A four-state model of the dipole moment μ_z of HPN, bounded by hand

HPN lies in the yz plane, with z pointing from P to N and H on the +y side. It has P–H = 1.46 Å, P–N = 1.57 Å and ∠HPN = 100°. Take the Coulomb Hamiltonian Ĥ of 9 electrons (14 more are frozen) in 8 orbitals: 7a′² 8a′² 9a′² 2a″² 10a′¹ of Hartree–Fock (ROHF) in cc-pVDZ, and the 3 virtual combinations closest to the STO-3G space. A is the dipole moment μ_z, Σqz over all charges q, about the centre of nuclear charge (in D).

Keep only the ROHF determinant Φ and the normalized parts 2a″² → 3a″² of ĤΦ, 2a″ → 3a″ of AΦ and 9a′ 2a″ → 3a″ 12a′ of ĤΦ. In that order, rounding defines a finite model. With rows separated by semicolons, the energy above Φ's, in 0.01 Eh, is
H = [0, 14, 0, 12; 14, 58, 4, 11; 0, 4, 41, 2; 12, 11, 2, 109],
and A = −2.22 + 0.1B, with
B = [0, 0, 48, 0; 0, 30, 48, 0; 48, 48, 15, 29; 0, 0, 29, −3].
Enclose ⟨B⟩ in the lowest eigenvector ψ of H, whose eigenvalue is E₀. Bounds are rounded outwards.

The bounds on s² and 2sΔ, and the second proof's energy U, are rounded up before they are used. Widths and the percentage come from the printed numbers.

Without its first row and column, H has Gershgorin discs that start at 58 − 4 − 11 = 43, 41 − 4 − 2 = 35 and 109 − 11 − 2 = 96. By interlacing, its second eigenvalue is at least β = 35. The discs of B give −110 ≤ B ≤ 140. A trial vector with mean energy U and variance σ² is within an angle of ψ whose sine s obeys s² ≤ σ²/(σ² + (β − U)²). If B has mean b and variance Δ² in it, splitting ψ along and across it gives b − 2sΔ − s²(b + 110) ≤ ⟨B⟩ ≤ b + 2sΔ + s²(140 − b).

Φ itself has U = b = 0, σ² = 14² + 12² = 340 and Δ² = 48² = 2304. So s² ≤ 340/(340 + 35²) ≈ 0.218, 2sΔ ≤ 44.9, and ⟨B⟩ lies in [−69, 76].

First-order perturbation theory gives (1, −14/58, 0/41, −12/109), and 20 times that rounds to v = (20, −5, 0, −2). Then v·v = 429, Hv = (−94, −32, −24, −33) and Bv = (0, −150, 662, 6), so U = −1654/429 ≈ −3.8555, σ² = 11525/429 − U² ≈ 12.000, b = 738/429 ≈ 1.720 and Δ² = 460780/429 − b² ≈ 1071. So s² ≤ 12.000/(12.000 + 38.855²) ≈ 0.00789, 2sΔ ≤ 5.82, and ⟨B⟩ lies in [−5, 9].

Correcting each entry but the first by its residual over H_ii − U gives (20, −5 + 51.3/61.9, 24/44.9, −2 + 40.7/112.9), and 5 times that rounds to v = (100, −21, 3, −8). Then v·v = 10514, Hv = (−390, 106, 23, 103) and Bv = (144, −486, 3605, 111), so U = −41981/10514 ≈ −3.992867, σ² = 174474/10514 − U² ≈ 0.65146, b = 34533/10514 ≈ 3.284 and Δ² = 13265278/10514 − b² ≈ 1251. So s² ≤ 0.65146/(0.65146 + 38.993²) ≈ 0.000429, 2sΔ ≤ 1.47, and ⟨B⟩ lies in [1.7, 4.9].

A second proof needs no gap. If H + λB − L is positive, its mean in ψ gives λ⟨B⟩ ≥ L − E₀ ≥ L − U, with U = −3.9928 from the last v. Each L is just under the lowest eigenvalue of H + λB, found numerically, at the best of 12 round λ of each sign. For λ = 0.02 and L = −3.9552 that matrix is [3.9552, 14, 0.96, 12; 14, 62.5552, 4.96, 11; 0.96, 4.96, 45.2552, 2.58; 12, 11, 2.58, 112.8952]. Eliminating from the last row up, exactly but shown rounded, leaves [2.67968, 12.83077, 0.68576; 12.83077, 61.48341, 4.70862; 0.68576, 4.70862, 45.19624], then [2.66928, 12.75933; 12.75933, 60.99286], and finally 2.66928 − 12.75933²/60.99286 ≈ 0.0001. All pivots are positive, so ⟨B⟩ ≥ (−3.9552 + 3.9928)/0.02 = 1.88.

For λ = −0.02 and L = −4.0667 that matrix is [4.0667, 14, −0.96, 12; 14, 61.4667, 3.04, 11; −0.96, 3.04, 44.7667, 1.42; 12, 11, 1.42, 113.1267]. Eliminating from the last row up, exactly but shown rounded, leaves [2.79379, 12.83317, −1.11063; 12.83317, 60.3971, 2.90192; −1.11063, 2.90192, 44.74888], then [2.76623, 12.90519; 12.90519, 60.20892], and finally 2.76623 − 12.90519²/60.20892 ≈ 0.0001. All pivots are positive, so ⟨B⟩ ≤ (−4.0667 + 3.9928)/(−0.02) = 3.695.

The second proof's interval is 1.8 times narrower than the first proof's best. Together they put ⟨B⟩ in [1.88, 3.695], and this model's ⟨A⟩ in [−2.032, −1.8505] D. Diagonalization (uncertified) gives E₀ = −3.9998, a second eigenvalue of 40.3 against β = 35, and ⟨B⟩ = 2.788, of whose size the width is 65%. With all ²A′ states of these orbitals, ⟨A⟩ would be −2.25; the bounds cover neither the truncation nor the rounding.